A two-dimensional exciton with Rashba coupling in both bands

In effective atomic units, H = ½p² + 0.25(σ_xp_y − σ_yp_x) − 0.2(τ_xp_y − τ_yp_x) − 1/r describes the relative motion at zero total momentum, with Pauli matrices σ and τ for the two carriers and no exchange. Enclose E, the second level with J_z = L_z + (σ_z + τ_z)/2 = 0 and even parity under x → −x combined with σ_xτ_x, in the 2D continuum.

Bounds are rounded outwards (lower ones down, upper ones up), and each ε up to which W ≥ 0 is proved is rounded down. Gaps and percentages come from the printed numbers.

The mirror parity makes the two helicities equal, so the couplings add. Without the attraction, H₀ has in this sector the lowest band ½p² − √((0.05p_y)² + (0.05p_x)²). Its minimum is at |p| = 0.05, where the energy is E₀ = −0.05²/2 = −0.00125. Below, a label (m, spin) stands for its normalized projection on the mirror sector, so that m = 0 with ↑↓ has the spinor (|↑↓⟩ + |↓↑⟩)/√2.

Giving 0.465p² to the attraction puts its second level in this sector, n = 3/2, at −(2/9)/0.93. Then the band of H₀ − 0.465p² starts at −0.05²/0.14 = −1/56. Together, E ≥ −0.2569.

To prove E ≥ ε, show that H − ε has at most one negative eigenvalue. For a share t of the kinetic energy, write H − ε = [t(p² + λ²)/2 − 1/r] + W. The bracket is diagonal in the Sturmians, which are Coulomb functions with the common exponent λ and ⟨1/r⟩ = 1. Its entries are tλn − 1, with n = radial nodes + |m| + ½, so only the first few are negative. If W ≥ 0, then W ≥ WP(PWP)⁻¹PW for any projector P (Aronszajn), and with P on a few Sturmians that leaves a finite matrix.

Now P takes all Sturmians with n ≤ N. The upper bound is Rayleigh–Ritz's in the same shells, with its own λ, and both are checked in interval arithmetic.
N | functions | λ | t | lower | upper | gap/binding | seconds, given λ
3/2 | 3 | 0.65 | 0.948 | −0.22504 | −0.2220 | 0.014 | 0.009
5/2 | 5 | 0.65 | 0.948 | −0.2247066 | −0.224688 | 8.3e-5 | 0.009
9/2 | 9 | 0.65 | 0.94 | −0.22470502901 | −0.22470502873 | 1.3e-9 | 0.008
The binding energy obeys 0.22345502873 ≤ E₀ − E ≤ 0.22345502901, and relative gaps use its lower end. The earlier lower bound falls short of the best upper one by 14% (shared kinetic energy).

At N = 5/2 and λ = 0.65, a small t leaves more Sturmians with tλn < 1, and a large t makes W ≥ 0 fail sooner:
t | 1/(tλ) | W ≥ 0 is proved up to ε = | lower
0.09 | 17.1 | −0.0204 | none found
0.2 | 7.69 | −0.0439 | none found
0.5 | 3.08 | −0.1082 | −0.22485
0.948 | 1.62 | −0.2244 | −0.2247066
0.97 | 1.59 | −0.2466 | −0.2466

The best Ritz function's moments (uncertified) are ⟨1/r⟩ ≈ 0.444, ⟨r⟩ ≈ 3.49, ⟨σ_xp_y − σ_yp_x⟩ ≈ −0.0986, ⟨τ_xp_y − τ_yp_x⟩ ≈ −0.0986 and ⟨σ·τ⟩ ≈ 1.00. The weights of abs(m) = 0 and 1 are 0.9864 and 0.0136.

Other levels, bounded the same way:
sector | level | lower | upper | level − E ≥ | ≤
J_z = 0, odd mirror parity | 1 | −2.19571 | −2.19570 | −1.97101 | −1.97099
J_z = 1 | 1 | −2.10418 | −2.10417 | −1.87948 | −1.87946
J_z = 2 | 1 | −0.40664 | −0.40663 | −0.18194 | −0.18192
J_z = 0, even mirror parity | 1 | −2.00250 | −2.00249 | −1.77780 | −1.77778

Varying a factor on the coupling:
factor | E₀ | binding at least | at most
0.3 | −0.0001125 | 0.22233 | 0.22234
0.7 | −0.0006125 | 0.22283 | 0.22284
1 | −0.00125 | 0.22345 | 0.22346
1.4 | −0.00245 | 0.22460 | 0.22461